A band-filling lower bound for the infinite-U Hubbard model on the breathing kagome lattice at n = 1/3

Spin-½ electrons move on an infinite two-dimensional lattice with sites A, B and C in each cell, and the operators c are projected so that no site is doubly occupied. Each cell's bonds, with the far end's cell offset in brackets, are of two types:
  α (up triangles): A–B, A–C, B–C, with t = −1
  β (down triangles): B–A(1,0), C–A(0,1), B–C(1,−1), with t = −0.5
Each site has four bonds.

  H = −Σ_bonds t T_ij,

with T_ij = Σ_σ (c†_iσ c_jσ + h.c.) and n_i = n_i↑ + n_i↓. There are n = 1/3 electrons per site, or 1 per cell, and e is the ground-state energy per site. How well does Pauli's principle for the projected operators bound e?

Bounds are rounded outwards (lower ones down, upper ones up), and a tiny safety margin can shift even round values. Gaps come from the printed numbers.

All sites are equivalent, so a ground state averaged over lattice symmetries and spin rotations has ⟨n_iσ⟩ = 1/6. The projected operators obey {c_iσ, c†_jσ} = δ_ij (1 − n_i,−σ), so a level ε of the hopping matrix holds at most 5/6 of an electron of each spin. For any μ,
  e ≥ (1/3)μ + 2 avg f(ε), with f = min(0, τ) and τ = (5/6)(ε − μ),
where avg is the mean over the levels.

At wave vector k the levels solve ε³ − (3.75 + cos k₁ + cos k₂ + cos(k₁ − k₂))ε − 2.25 − 1.5 cos k₁ − 1.5 cos k₂ − 1.5 cos(k₁ − k₂) = 0. Let w sum the products of t over the walks of j steps from A to each site. By j:
    1: −1 on B, C; −0.5 on B(−1,0), C(0,−1). Σw² = 2.5.
    2: 2.5 on A; 1 on B, C; 0.5 on A(−1,0), C(−1,0), B(−1,1), A(0,−1), B(0,−1), A(0,1), C(1,−1), A(1,0); 0.25 on B(−1,0), C(0,−1). Σw² = 10.375.
    3: −4 on B, C; −2.375 on B(−1,0), C(0,−1); −2.25 on A; −0.75 on 10 sites; −0.5 on 6 sites; −0.25 on 6 sites. Σw² = 55.84375.
    4: 10.375 on A; 7 on B, C; 3.8125 on B(−1,0), C(0,−1); 3.625 on 4 sites; 3.375 on 4 sites; 1.75 on A(−1,1), A(1,−1); 1.5 on 4 sites; 1.25 on C(0,1), B(1,0); 0.75 on 4 sites; 0.5 on 4 sites; 0.25 on 16 sites. Σw² = 45483/128.
The moment M_j = avg ε^j is (−1)^j w at the start, and M_2j = Σw². These and longer walks give M_1 = 0, M_2 = 2.5, M_3 = 2.25, M_4 = 10.375, M_5 = 17.8125, M_6 = 55.84375, M_7 ≈ 126.33 and M_8 = 45483/128. Numbers marked ≈ are rounded from exact fractions, which the later steps use.

A site's |t| add up to 3, so x = ε/3 lies in [−1, 1], and any polynomial p(x) ≤ f there gives a bound. It suffices that p ≤ 0 and p ≤ τ, which exact root isolation confirms. The mean of x^j is M_j/3^j, shown rounded where it is long.
  μ = −3: τ = (5/6)ε + 2.5, p = −0.001, and −1 + 2(−0.001) gives e ≥ −1.0020.
  μ = −1.4: τ = (5/6)ε + 7/6, p = −1.462x⁴ + 1.475x³ + 0.168x² − 0.273x − 0.051, and −7/15 + 2(−0.051 + 0.168 × 5/18 + 1.475 × 1/12 − 1.462 × 83/648) gives e ≥ −0.6041.
  μ = −1.4: τ = (5/6)ε + 7/6, p = −2.187x⁶ + 4.061x⁵ − 1.651x⁴ − 0.694x³ + 0.437x² + 0.026x − 0.027, and −7/15 + 2(−0.027 + 0.437 × 5/18 − 0.694 × 1/12 − 1.651 × 83/648 + 4.061 × 95/1296 − 2.187 × 0.076603) gives e ≥ −0.5562.
For the last, with each entry rounded from its exact value:
ε | τ | f | p
−3 | −1.333 | −1.333 | −6.821
−2.25 | −0.708 | −0.708 | −1.383
−1.5 | −0.083 | −0.083 | −0.108
−0.75 | 0.542 | 0 | −0.006
0 | 1.167 | 0 | −0.027
0.75 | 1.792 | 0 | −0.007
1.5 | 2.417 | 0 | −0.002
2.25 | 3.042 | 0 | −0.002
3 | 3.667 | 0 | −0.035

Upper bounds come from trial states. Uncorrelated sites, filled at random, have energy 0. A Fermi sea with one fixed spin direction on each site (a net spin of 0.17 per site) gives e ≤ −0.499972. Separate strips holding 5/6 of the bonds, in matrix-product states of bond dimension 20, give e ≤ −0.469402. A gap is the distance from a lower bound to −0.499972, relative to the energy 0.499972 gained over the uncorrelated sites.

Higher degrees use longer walks:
highest degree allowed | μ | lower bound | gap | seconds
2 | −3 | −1.002000 | 100% | 0.1
4 | −1.4 | −0.604025 | 21% | <0.1
6 | −1.4 | −0.556197 | 11% | <0.1
8 | −1.45 | −0.524261 | 4.9% | 0.1
12 | −1.48 | −0.514984 | 3.0% | 0.1
16 | −1.48 | −0.508370 | 1.7% | 0.2
24 | −1.5 | −0.504588 | 0.92% | 0.4

Without the projection, the degree-24 bound on the free band is −0.505694, a gap of 1.1%.

Anderson's bound instead spreads one cell of H − μN over equivalent terms of an operator h on the sites A01 B01 C01 A10 C10 A11, numbered from 1, and takes its lowest level over all particle numbers. Sites are named by position, so B10 is site B of cell (1,0). The best weights, at μ = −1.5, round to
  h = 2(T_12 + T_23)/2 + T_13 + 0.5 T_25 + 0.5 T_26 + 0.5 T_56 + 2(n_1 + n_3)/2 + 1.5 n_2 + 0.5 n_5 + 0.5 n_6.
With 0, 1, 2, … electrons the lowest levels are about 0.000, 0.000, 0.000, 0.000, 0.000, 1.22, 4.50. The proved minimum gives e ≥ [−0.000001 − 1.5]/3 ≥ −0.500001.
Below, n varies, and new upper bounds are from mean-field states.
n | no projection | degree 24 | cluster | upper bound
1/8 | −0.191977 | −0.191718 | −0.187501 | −0.187492
1/4 | −0.380694 | −0.379861 | −0.375001 | −0.374985
1/3 | −0.505694 | −0.504588 | −0.500001 | −0.499972
1/2 | −0.754516 | −0.750387 | −0.750001 | −0.662301
3/4 | −1.114183 | −0.876101 | −0.645098 | −0.569686
7/8 | −1.242813 | −0.586715 | −0.375001 | −0.323731
The cluster beats the degree-24 bound in every row.

Result: −0.500001 ≤ e ≤ −0.499972, a gap of 0.0058%. The lower bound comes from the cluster, as worked above.